Lehmann's bounds on four ¹Σ⁺ levels of CHeH⁷⁺ (line with spacings R and 2R, R = 0.8 bohr)

Two electrons move in the continuum around fixed nuclei: H, He and C lie on a line in that order, with spacings R and 2R, where R = 0.8. In atomic units Ĥ = h₁ + h₂ + 1/r₁₂, with h = −∇²/2 − 1/r_H − 2/r_He − 6/r_C. Energies omit the nuclear repulsion, 2/0.8 + 12/1.6 + 6/2.4 = 12.5. The point group is C∞v, of whose rotations about the z axis only multiples of 45° are used to sort the states. In the sector ¹Σ⁺ (totally symmetric), the levels are E₀ ≤ E₁ ≤ …, with each multiplet counted once. Enclose the lowest few together.

Energy bounds are rounded outwards (lower ones and ρ down, upper ones up), and certified gaps are rounded up. Heights above E₀ and their percentages come from the printed bounds.

The states of h below −2.61 are counted by the eigenvalues above 1 of its Birman–Schwinger kernel. Expanding that in 1518 Sturmians, with a bound on the rest, shows that eigenvalue number 19 is at most 0.956, so there are only 18: 8×σ + 4×π + δ. Gaussian orbitals |i⟩ approximate those, and 3×π + 7×σ + δ more allow for correlation. Bounds on their residuals prove h ≥ Σ eᵢ|i⟩⟨i| − 2.61(1 − P), where P projects on all 33. These are the main ones used below, with their radius about the centre of charge, their mean inverse distance from each kind of centre (which shows where they sit) and their e:

orbital | √⟨r²⟩ | ⟨1/r_H⟩ | ⟨1/r_He⟩ | ⟨1/r_C⟩ | e
1σ | 0.683 | 0.42 | 0.63 | 6.00 | −19.673
2σ | 0.951 | 0.84 | 1.68 | 1.03 | −7.270
3σ | 1.35 | 0.43 | 0.60 | 1.50 | −5.791
4σ | 1.2 | 0.96 | 1.42 | 1.18 | −5.790
5σ | 1.9 | 0.93 | 0.93 | 0.59 | −3.703
6σ | 1.9 | 0.91 | 0.74 | 0.74 | −3.304
7σ | 2.5 | 0.27 | 0.34 | 0.73 | −2.918

Without repulsion a configuration has its bare energy, the sum of its e. A state with an electron outside P is only known to lie above −19.673 − 2.61 = −22.283, a ceiling on every bound from these orbitals. Bazley's projection restores part of the repulsion: by Cauchy–Schwarz, 1/r₁₂ is at least the operator that is (Q r₁₂ Q)⁻¹ on a set Q of configurations and 0 elsewhere, so that replacement lowers every level.

Alone in Q, a configuration is lifted by 1/⟨r₁₂⟩, which is less than its true ⟨1/r₁₂⟩, while the others stay at their bare energies. The lowest few are:

sector | configuration | bare | ⟨r₁₂⟩ | bare + 1/⟨r₁₂⟩ | ⟨1/r₁₂⟩
¹Σ⁺ | (1σ)² | −19.673 − 19.673 = −39.346 | 0.3646 | −36.60 | 3.75
¹Σ⁺ | 1σ 2σ | −19.673 − 7.270 = −26.943 | 1.290 | −26.17 | 1.03
¹Σ⁺ | 1σ 3σ | −19.673 − 5.791 = −25.464 | 0.9437 | −24.40 | 1.50
¹Σ⁺ | 1σ 4σ | −19.673 − 5.790 = −25.463 | 1.381 | −24.74 | 1.12
¹Σ⁺ | 1σ 5σ | −19.673 − 3.703 = −23.376 | 2.097 | −22.90 | 0.596
¹Σ⁺ | 1σ 6σ | −19.673 − 3.304 = −22.977 | 2.044 | −22.49 | 0.726
¹Σ⁺ | 1σ 7σ | −19.673 − 2.918 = −22.591 | 1.987 | −22.09 | 0.713

That projection supplies a ρ ≤ Eₙ. Take the lowest n Ritz functions ψ of K correlated Gaussians, with upper bounds λ and residuals r = (Ĥ − λ)ψ. If their matrix of (Ĥ − x)(Ĥ − ρ) has k negative eigenvalues, then at least k levels lie between x and ρ, so Eₙ₋ₖ > x. That is Lehmann's bound. Even with half its kinetic energy, h is certified to stay above −42. So with T the electrons' kinetic energy and any s > 0, Ĥ + c ≥ (T + s)/2 for c = 84 + s/2. Dividing the product by Ĥ + c gives a weighted bound, in which (ρ + c)μ takes the place of ‖r‖² when x is near λ, for a certified μ ≥ 2⟨r|(T + s)⁻¹|r⟩. For comparison, "one by one" estimates the gap from applying that to single functions from the top down, each taking as its ρ the better of the result for the level above and Bazley's bound on it.

¹Σ⁺ has 15·16/2 (σ⊗σ) + 7·8/2 (π⊗π) + 2·3/2 (δ⊗δ) = 151 configurations. With Q made from the lowest orbitals:

orbitals | size of Q | E₀ ≥ | E₁ ≥ | E₂ ≥ | E₃ ≥ | E₄ ≥
1 | 1 | −36.604 | −26.943 | −25.464 | −25.463 | −23.376
2 | 3 | −36.590 | −26.162 | −25.464 | −25.463 | −23.376
4 | 4 | −36.584 | −26.160 | −25.464 | −25.463 | −23.376
5 | 7 | −36.561 | −26.149 | −25.463 | −24.337 | −23.376
8 | 13 | −36.510 | −26.111 | −24.596 | −24.331 | −23.376
12 | 25 | −36.495 | −26.101 | −24.538 | −24.320 | −22.872
18 | 47 | −36.482 | −26.099 | −24.535 | −24.276 | −22.861
25 | 84 | −36.393 | −26.085 | −24.482 | −24.202 | −22.837
33 | 151 | −36.015 | −26.065 | −24.393 | −24.113 | −22.820

Take n = 4, ρ = −22.82, s = 20 and c = 94. In brackets is each Ritz value's gap to its weighted lower bound, with both rounded outwards:

K | λ₀ | λ₁ | λ₂ | λ₃ | seconds
8 | −35.065 (40.512) | −25.260 (46.199) | −23.496 (26.218) | −23.255 (18.853) | 0.6
16 | −35.587 (8.113) | −25.885 (15.162) | −24.066 (13.082) | −23.824 (7.063) | 1.0
32 | −35.726 (0.249) | −26.014 (4.084) | −24.287 (4.219) | −24.022 (3.228) | 1.8
64 | −35.742 (0.030) | −26.044 (0.198) | −24.342 (0.601) | −24.065 (0.448) | 4.3
128 | −35.7437 (0.0033) | −26.048 (0.026) | −24.347 (0.062) | −24.069 (0.053) | 13
256 | −35.74391 (0.00044) | −26.0493 (0.0027) | −24.3481 (0.0079) | −24.0700 (0.0076) | 46

At K = 256, the certified gaps compare with the estimates from the matrix's diagonal alone:

level | ‖r‖²/(ρ − λ) | unweighted gap | μ(ρ + c)/(ρ − λ) | weighted gap | one by one
E₀ | 13.9/12.92391 ≈ 1.1 | 1.2 | 7.84×10⁻⁵·71.18/12.92391 ≈ 0.00043 | 0.00044 | 0.00055
E₁ | 13.0/3.2293 ≈ 4.0 | 9.0 | 0.000117·71.18/3.2293 ≈ 0.0026 | 0.0027 | 0.0049
E₂ | 13.3/1.5281 ≈ 8.7 | 8.7 | 0.000166·71.18/1.5281 ≈ 0.0077 | 0.0079 | 0.043
E₃ | 13.7/1.2500 ≈ 11 | 6.1 | 0.000133·71.18/1.2500 ≈ 0.0076 | 0.0076 | 0.0076

level | leading configurations (uncertified) | best enclosure | height above E₀
E₀ | (1σ)² 99% | [−35.74435, −35.74391] | —
E₁ | 1σ 2σ 93%, 1σ 4σ 5% | [−26.0520, −26.0493] | [9.69191, 9.69505] (±0.016%)
E₂ | 1σ 4σ 88%, 1σ 2σ 5% | [−24.3560, −24.3481] | [11.38791, 11.39625] (±0.037%)
E₃ | 1σ 3σ 93% | [−24.0776, −24.0700] | [11.66631, 11.67435] (±0.034%)